Bounds on the lowest ²B₃u and ⁴B₁g levels of He₂H₂³⁺ (75° rhombus, R = 1.5 bohr)

Three electrons move in the continuum around fixed nuclei: He(1), H(1), He(2) and H(2) go round a rhombus of side R, whose angle at He(1) is 75°, where R = 1.5. In atomic units Ĥ = h₁ + h₂ + h₃ + 1/r₁₂ + 1/r₁₃ + 1/r₂₃, with h = −∇²/2 − 2/r_He(1) − 1/r_H(1) − 2/r_He(2) − 1/r_H(2). Energies omit the nuclear repulsion, 4·2/1.5 + 1/1.826 + 4/2.38 ≈ 7.562. The point group is D2h, with He(1) at (1.19, 0, 0), H(1) at (0, 0.91, 0), He(2) at (−1.19, 0, 0) and H(2) at (0, −0.91, 0). In each of the sectors ²B₃u (transforming like x) and ⁴B₁g (transforming like xy), the levels are E₀ ≤ E₁ ≤ …, with each multiplet counted once. Enclose E₀.

Bounds are rounded outwards (lower ones and ρ down, upper ones up). Percentage gaps come from the printed numbers.

The simplest bound unites the centres. With the hydrogen-like g_A = −∇²/2 − 6/r_A, h = (1/3)g_He(1) + (1/6)g_H(1) + (1/3)g_He(2) + (1/6)g_H(2), so dropping the repulsion and filling each g's shells gives at least −40.5 for doublets (1s² 2s) and −27 for quartets (1s 2s 2p). The states of h below −0.88 are counted by the eigenvalues above 1 of its Birman–Schwinger kernel. Expanding that in 2024 Sturmians, with a bound on the rest, shows that eigenvalue number 29 is at most 0.97, so there are only 28: 7×ag + 5×b₃u + 5×b₂u + 4×b₁u + 2×b₁g + 2×b₂g + 2×b₃g + au. Gaussian orbitals |i⟩ approximate those, and 2×b₃u + 3×ag + 2×b₂u + b₁u + b₁g + b₂g + b₃g more allow for correlation. Bounds on their residuals prove h ≥ Σ eᵢ|i⟩⟨i| − 0.88(1 − P), where P projects on all 39. These are the main ones used below, with their radius about the centre of charge, their mean inverse distance from each kind of centre (which shows where they sit) and their e:

orbital | √⟨r²⟩ | ⟨1/r_He(1)⟩ | ⟨1/r_H(1)⟩ | e
1ag | 1.19 | 1.09 | 0.84 | −4.507
1b₃u | 1.38 | 1.30 | 0.67 | −4.050
1b₂u | 1.45 | 0.63 | 1.02 | −2.960
2ag | 1.48 | 0.95 | 0.86 | −2.762
1b₁u | 1.7 | 0.60 | 0.64 | −2.481
3ag | 2.4 | 0.51 | 0.53 | −2.002
1b₁g | 2.1 | 0.58 | 0.57 | −1.931
2b₃u | 2.8 | 0.51 | 0.40 | −1.704
2b₂u | 3.0 | 0.39 | 0.50 | −1.504
3b₂u | 2.9 | 0.43 | 0.42 | −1.224

Without repulsion a configuration has its bare energy, the sum of its e. Bazley's projection restores part of the repulsion: by Cauchy–Schwarz, 1/r₁₂ is at least the operator that is (Q r₁₂ Q)⁻¹ on a set Q of orbital pairs and 0 elsewhere. One use of it is to split Ĥ into pairs, as half the sum of hᵢ + hⱼ + 2/rᵢⱼ. Each term is then above −7.586 (³B₃u) as a triplet and −7.713 (¹Ag) as a singlet. That gives (3/4)(−7.586 − 7.713) ≥ −11.475 for doublets, which have on average 3/2 pairs of each kind, and (3/2)(−7.586) ≥ −11.379 for quartets, whose three pairs are all triplets. With the three projected repulsions kept together, a state with an electron outside P is only known to lie above the other two electrons' bound plus that electron's −0.88. That is a ceiling on the bounds, at −8.294 − 0.88 = −9.174 for doublets and −8.061 − 0.88 = −8.941 for quartets. With all pairs in Q, the sectors with the lowest bounds are:

sector | lowest configuration | bare | configurations | E₀ ≥
²B₃u | (1ag)² 1b₃u | −4.507 − 4.507 − 4.050 = −13.064 | 2610 | −11.033
²Ag | 1ag (1b₃u)² | −4.507 − 4.050 − 4.050 = −12.607 | 2722 | −10.582
²B₂u | (1ag)² 1b₂u | −4.507 − 4.507 − 2.960 = −11.974 | 2610 | −10.076
²B₁g | 1ag 1b₃u 1b₂u | −4.507 − 4.050 − 2.960 = −11.517 | 2498 | −9.788
²B₁u | (1ag)² 1b₁u | −4.507 − 4.507 − 2.481 = −11.495 | 2438 | −9.702
⁴B₁g | 1ag 1b₃u 1b₂u | −4.507 − 4.050 − 2.960 = −11.517 | 1192 | −9.892
⁴B₃u | 1ag 1b₃u 2ag | −4.507 − 4.050 − 2.762 = −11.319 | 1172 | −9.677
⁴B₂g | 1ag 1b₃u 1b₁u | −4.507 − 4.050 − 2.481 = −11.038 | 1108 | −9.496
⁴B₂u | 1ag 1b₃u 1b₁g | −4.507 − 4.050 − 1.931 = −10.488 | 1172 | −9.054
⁴Ag | 1ag 1b₃u 2b₃u | −4.507 − 4.050 − 1.704 = −10.261 | 1171 | −9.001

The next bare energies in ²B₃u are 1ag 1b₃u 2ag at −11.319, (1ag)² 2b₃u at −10.718 and 1ag 1b₃u 3ag at −10.559. The next bare energies in ⁴B₁g are 1ag 1b₃u 2b₂u at −10.061, 1ag 1b₃u 3b₂u at −9.781 and 1b₃u 1b₂u 2ag at −9.772. With Q limited to pairs of the lowest orbitals (49 s in all), the ceiling and the first two levels' bounds are:

orbitals | ²B₃u ceiling | E₀ ≥ | E₁ ≥ | ⁴B₁g ceiling | E₀ ≥ | E₁ ≥
2 | −9.222 | −11.200 | −10.859 | −8.976 | −11.057 | −9.774
3 | −9.217 | −11.193 | −10.859 | −8.976 | −10.007 | −9.601
4 | −9.212 | −11.148 | −10.084 | −8.961 | −9.992 | −9.586
6 | −9.196 | −11.128 | −10.021 | −8.956 | −9.981 | −9.581
9 | −9.195 | −11.109 | −9.729 | −8.952 | −9.948 | −9.577
13 | −9.193 | −11.106 | −9.617 | −8.952 | −9.939 | −9.297
28 | −9.189 | −11.089 | −9.509 | −8.949 | −9.925 | ceiling
33 | −9.179 | −11.064 | −9.432 | −8.945 | −9.915 | ceiling
39 | −9.174 | −11.033 | −9.416 | −8.941 | −9.892 | ceiling

For a normalized ψ of K symmetrized correlated Gaussians, λ = ⟨Ĥ⟩ is an upper bound and r = (Ĥ − λ)ψ is the residual. If λ < ρ ≤ E₁, then (Ĥ − E₀)(Ĥ − ρ) ≥ 0, which gives Temple's E₀ ≥ λ − ‖r‖²/(ρ − λ). Even with half its kinetic energy, h is certified to stay above −7. So with T the electrons' kinetic energy and any s > 0, Ĥ + c ≥ (T + s)/2 for c = 21 + s/2. Dividing the product by Ĥ + c discounts the residual's short wavelengths, and gives the weighted bound E₀ ≥ λ − μ(ρ + c)/(ρ − λ) for a certified μ ≥ 2⟨r|(T + s)⁻¹|r⟩. Both norms are rounded up far enough to cover the rounding of λ.

²B₃u has ρ = −9.416, s = 5 and c = 23.5:

K | λ | ‖r‖² | μ | Temple's bound | weighted bound | seconds
2 | −10.671 | 9.90 | 0.328 | −18.56 | −14.352 | 0.4
4 | −10.838 | 9.38 | 0.201 | −17.44 | −12.829 | 0.8
8 | −10.906 | 6.77 | 0.0919 | −15.45 | −11.775 | 2.0
16 | −10.944 | 4.04 | 0.0300 | −13.59 | −11.221 | 5.0
32 | −10.9565 | 2.37 | 0.0105 | −12.50 | −11.0525 | 15
64 | −10.9604 | 1.27 | 0.00268 | −11.783 | −10.9849 | 57
128 | −10.96149 | 0.642 | 0.000658 | −11.377 | −10.96749 | 210

In the last row ρ − λ = 1.54549, so the weighted bound subtracts 0.000658·14.084/1.54549 ≤ 0.00600.

⁴B₁g has ρ = −8.941, s = 5 and c = 23.5:

K | λ | ‖r‖² | μ | Temple's bound | weighted bound | seconds
2 | −9.672 | 9.03 | 0.252 | −22.1 | −14.691 | 0.3
4 | −9.793 | 6.11 | 0.108 | −16.97 | −11.639 | 0.7
8 | −9.839 | 4.75 | 0.0488 | −15.13 | −10.631 | 2.1
16 | −9.860 | 3.27 | 0.0194 | −13.42 | −10.168 | 5.3
32 | −9.8689 | 1.74 | 0.00619 | −11.75 | −9.9661 | 16
64 | −9.8712 | 0.858 | 0.00142 | −10.794 | −9.8935 | 61
128 | −9.87182 | 0.424 | 0.000361 | −10.328 | −9.87747 | 220

In the last row ρ − λ = 0.93082, so the weighted bound subtracts 0.000361·14.559/0.93082 ≤ 0.00565.

Here are the lower bounds together. In brackets is each one's gap to the best upper bound, relative to the ionization energy (the ion's ground energy, from a separate trial function, less this level's upper bound: −8.273 + 10.961 = 2.688 for ²B₃u) and the mean electron repulsion (1.573 for ⁴B₁g).

method | ²B₃u | ⁴B₁g
united centres | −40.5 (1099%) | −27 (1089%)
bare | −13.064 (78%) | −11.517 (105%)
pairs | −11.475 (19%) | −11.379 (96%)
Bazley, 39 orbitals | −11.033 (2.7%) | −9.892 (1.3%)
Temple | −11.377 (15%) | −10.328 (29%)
weighted | −10.96749 (0.22%) | −9.87747 (0.36%)
E₀ ∈ | [−10.96749, −10.96149] | [−9.87747, −9.87182]

⁴B₁g − ²B₃u is in [1.08402, 1.09567], and the first row whose bound on ⁴B₁g proves that order is "Bazley, 39 orbitals". Adding at least 7.561 for the centres puts ²B₃u above −3.407, at least 1.440 above separated ground-state He + He⁺ + H⁺ + H⁺ (at most −(2 − 5/16)² − 2 ≤ −4.847, by a screened 1s² trial function). Adding at least 7.561 for the centres puts ⁴B₁g above −2.317, at least 2.183 above separated ground-state He⁺ + He⁺ + H + H⁺ (−2 − 2 − 1/2 = −4.5). The lowest doublet is ²B₃u, as the same methods give ²Ag ≥ −10.582, ²B₂u ≥ −10.076, ²B₁g ≥ −9.788 and at least −9.702 in every other sector. The lowest quartet is ⁴B₁g, as the same methods give ⁴B₃u ≥ −9.677, ⁴B₂g ≥ −9.496, ⁴B₂u ≥ −9.054 and at least −9.001 in every other sector. The last trial functions have these means, which are not bounds (Σ runs over the electrons or their pairs, and equivalent centres are averaged):

state | kinetic energy | r₁₂ | Σ1/rᵢⱼ | Σ1/r_He(1) | Σ1/r_H(1)
²B₃u | 5.045 | 1.94 | 1.961 | 3.341 | 2.303
⁴B₁g | 5.264 | 2.15 | 1.573 | 2.979 | 2.396